Choosing moments to bound the energy of a six-site cluster with 10 bonds in the extended Hubbard model

The six sites have one orbital each, and the 10 bonds are 1–2–3–4–5–6, 1–3, 1–6, 2–4, 2–6 and 3–5. The Hamiltonian is H = −t Σ hᵢⱼ + U Σ nᵢ↑nᵢ↓ + V Σ (nᵢ − 1)(nⱼ − 1), where hᵢⱼ = Σσ (c†ᵢσ cⱼσ + h.c.) hops along a bond. Here t = 1, U = 6 and V = 2 on the bonds, so energies are in units of t.

E₀ is the lowest energy of this finite lattice model with five electrons. Which of 11 families of constraints raise a lower bound on it most cheaply?

Bounds are rounded outwards (lower ones down, upper ones up), and in the table of candidates, shares between 1.5% and 2% are rounded down. Unless stated otherwise, gaps and percentages come from the printed numbers.

The one-electron levels are −3.388, −0.802, −0.187, 0.555, 1.576 and 2.247, so five free electrons leave an open shell, with one in the orbital at −0.187, at a total of −8.57. With the interaction, the best determinant found gives E₀ ≤ −5.092, and a Lanczos vector of spin 1/2 over 300 determinants gives E₀ ≤ −5.911. Their difference, 0.819, serves as the correlation energy.

A ground state chosen with total Sᶻ = ½ makes the matrix ⟨A†B⟩ positive semidefinite for A, B in any list of operators, and has ⟨A†(Σnᵢ − 5)⟩ = ⟨A†(Sᶻ − ½)⟩ = 0, so the least ⟨H⟩ under these conditions is a lower bound. The first list has 1, cᵢσ, nᵢ, nᵢ↑nᵢ↓, cᵢ↑cᵢ↓, the spins Sᵢ and their adjoints. Operators that lead to an impossible sector are set to annihilate the state. Averaging over the symmetry (1↔4, 2↔3, 5↔6) leaves 117 unknown moments, and the bound is −9.609. No state has the optimal moments found. They make site 1 empty, single and double with probabilities p₀ = 0.060, p₁ = 0.940 and p₂ = 0.000, for which Cauchy–Schwarz limits √(⟨h₁₂⟩² + ⟨h₁₃⟩² + ⟨h₁₆⟩²) to √(8p₁)(√p₀ + √p₂) = 0.67, yet they have √(1.415² + 0.279² + 1.142²) = 1.84.

At site 1 the equations of motion are
  [c₁↑, H] = −c₂↑ − c₃↑ − c₆↑ + 6n₁↓c₁↑ + φc₁↑,
  [n₁↓c₁↑, H] = 6n₁↓c₁↑ + φn₁↓c₁↑ − (n₁↓c₂↑ − S⁻₁c₂↓ + c†₂↓c₁↑c₁↓) − (n₁↓c₃↑ − S⁻₁c₃↓ + c†₃↓c₁↑c₁↓) − (n₁↓c₆↑ − S⁻₁c₆↓ + c†₆↓c₁↑c₁↓),
where φ = 2(n₂ − 1) + 2(n₃ − 1) + 2(n₆ − 1) is the potential of the other sites.
They suggest some of these 11 candidates, each taken together with adjoints, spin-rotated images and i ↔ j:
- Hubbard operators: nᵢ↓cᵢ↑ on the 6 sites
- bond hops: c†ᵢσ cⱼσ′ on the 10 bonds
- bond pairs: cᵢσ cⱼσ′ on the 10 bonds
- spin-dressed electrons: Sᶻᵢcⱼ↑ + S⁻ᵢcⱼ↓ on the 10 bonds
- pair-dressed holes: c†ⱼ↓cᵢ↑cᵢ↓ on the 10 bonds
- assisted hops: Σσ (nᵢ,−σ − ½)c†ᵢσ cⱼσ on the 10 bonds
- spin-dressed Hubbard operators: Sᶻᵢ(nⱼ↓ − ½)cⱼ↑ + S⁻ᵢ(nⱼ↑ − ½)cⱼ↓ on the 10 bonds
- distant spin dressings: Sᶻᵢcₖ↑ + S⁻ᵢcₖ↓ on the 5 pairs i, k two bonds apart
- distant charge dressings: nᵢcₖ↑ on the 5 pairs i, k two bonds apart
- two-site density matrices: ρ ⪰ 0 on the 10 bonds
- three-site density matrices: ρ ⪰ 0 on the 16 connected triples

Each round tries every candidate left. The table gives the share of the remaining gap that it closes, and in brackets the moments that it adds. Of those that close at least 2% and a third of the round's largest share, the best per added moment is kept. A row ends when its family is kept. We stop after six rounds. Figures for sets whose bounds aren't printed use unrounded values.

candidate | round 1 | round 2 | round 3 | round 4 | round 5 | round 6
Hubbard operators | 36% (48) | 23% (16)
bond hops | 69% (361) | 56% (341) | 49% (341) | 20% (309) | 17% (279)
bond pairs | 28% (204) | 10% (184) | 1.6% (184) | 0.1% (184) | 1% (184) | 5% (57)
spin-dressed electrons | 0.2% (300) | 8% (268) | 9% (336) | 20% (473) | 26% (544) | 30% (460)
pair-dressed holes | 26% (240) | 8% (220) | 1.7% (300) | 8% (412) | 11% (523) | 10% (463)
assisted hops | 34% (355) | 19% (323) | 8% (320) | 3% (304) | 5% (304) | 27% (520)
spin-dressed Hubbard operators | 0.1% (342) | 4% (310) | 4% (336) | 7% (502) | 11% (630) | 8% (612)
distant spin dressings | 0.1% (102) | <0.1% (102) | 5% (126) | 14% (182)
distant charge dressings | 15% (96) | 9% (96) | 59% (120)
two-site density matrices | 35% (32)
three-site density matrices | 70% (1368) | 54% (1336) | 64% (1320) | 36% (1272) | 37% (1224) | 37% (1068)

round | added | moments | largest block | seconds for the kept set | E₀ ≥ | gap/correlation energy
1 | two-site density matrices | 149 | 9 | 0.2 | −8.319 | 294%
2 | Hubbard operators | 165 | 9 | 0.2 | −7.757 | 225%
3 | distant charge dressings | 285 | 11 | 0.2 | −6.670 | 93%
4 | distant spin dressings | 467 | 16 | 0.4 | −6.566 | 80%
5 | bond hops | 746 | 29 | 0.9 | −6.454 | 66%
6 | spin-dressed electrons | 1206 | 29 | 3.1 | −6.292 | 47%

The distant charge dressings work together with the Hubbard operators: they raise the bound by 0.224 in round 2, but by 1.087 in round 3. Once the distant charge dressings are in, the gain from three-site density matrices falls from 1.176 to 0.276. Leaving one family out of the final set multiplies its gap by 1.04 (two-site density matrices), 1.95 (Hubbard operators), 1.81 (distant charge dressings), 1.22 (distant spin dressings), 1.28 (bond hops) and 1.43 (spin-dressed electrons).

Here are some uncertified moments of the optima found, beside the symmetry-averaged trial state's. Spin correlations are left out where the energy needn't fix them yet.

moment | round 1 | round 2 | round 6 | trial state
⟨n₁⟩ | 0.877 | 0.813 | 0.820 | 0.835
⟨n₂⟩ | 0.734 | 0.811 | 0.826 | 0.793
⟨n₅⟩ | 0.889 | 0.877 | 0.854 | 0.872
⟨n₁↑n₁↓⟩ | 0.056 | 0.069 | 0.060 | 0.070
⟨n₂↑n₂↓⟩ | 0.039 | 0.098 | 0.074 | 0.075
⟨n₅↑n₅↓⟩ | 0.044 | 0.085 | 0.068 | 0.068
⟨h₁₂⟩ | 1.189 | 1.176 | 1.062 | 1.225
⟨h₁₃⟩ | 0.446 | 0.458 | 0.407 | 0.294
⟨h₁₆⟩ | 1.069 | 0.988 | 0.907 | 0.959
⟨h₂₃⟩ | 1.099 | 0.820 | 0.652 | 0.825
⟨h₂₆⟩ | 0.538 | 0.685 | 0.657 | 0.615
⟨S₁·S₂⟩ | – | – | −0.257 | −0.310
⟨S₁·S₃⟩ | – | – | −0.044 | −0.015
⟨S₁·S₆⟩ | – | – | −0.186 | −0.215
⟨S₂·S₃⟩ | – | – | −0.072 | −0.099

The mean occupations per one-electron orbital, each rounded on its own, are:

level | round 1 | round 2 | round 6 | trial state
−3.388 | 1.987 | 1.977 | 1.886 | 1.876
−0.802 | 1.824 | 1.713 | 1.607 | 1.753
−0.187 | 1.076 | 0.998 | 0.913 | 0.995
0.555 | 0.095 | 0.284 | 0.359 | 0.178
1.576 | 0.015 | 0.019 | 0.131 | 0.119
2.247 | 0.003 | 0.009 | 0.105 | 0.079

With the multipliers checked in interval arithmetic, the families kept give −6.292 ≤ E₀ ≤ −5.911. For other values of V, here is the bracket with the first list and Hubbard operators, and the share of it that one more family closes.

V | 0 | 0.75 | 1.5 | 3 | 6
E₀ ≤ | −5.232 | −5.435 | −5.693 | −6.816 | −19.334
E₀ ≥ | −6.122 | −6.827 | −7.636 | −10.677 | −23.170
bond hops | 10% | 39% | 51% | 63% | 76%
bond pairs | 0.2% | 3% | 4% | 16% | 37%
spin-dressed electrons | 67% | 38% | 19% | 4% | 6%
pair-dressed holes | 8% | 7% | 5% | 13% | 19%
assisted hops | 6% | 16% | 14% | 10% | 19%
spin-dressed Hubbard operators | 18% | 10% | 5% | 1% | 4%
distant spin dressings | 50% | 26% | 12% | 2% | 4%
distant charge dressings | 14% | 50% | 59% | 65% | 70%
two-site density matrices | 14% | 31% | 26% | 22% | 36%
three-site density matrices | 51% | 67% | 72% | 64% | 90%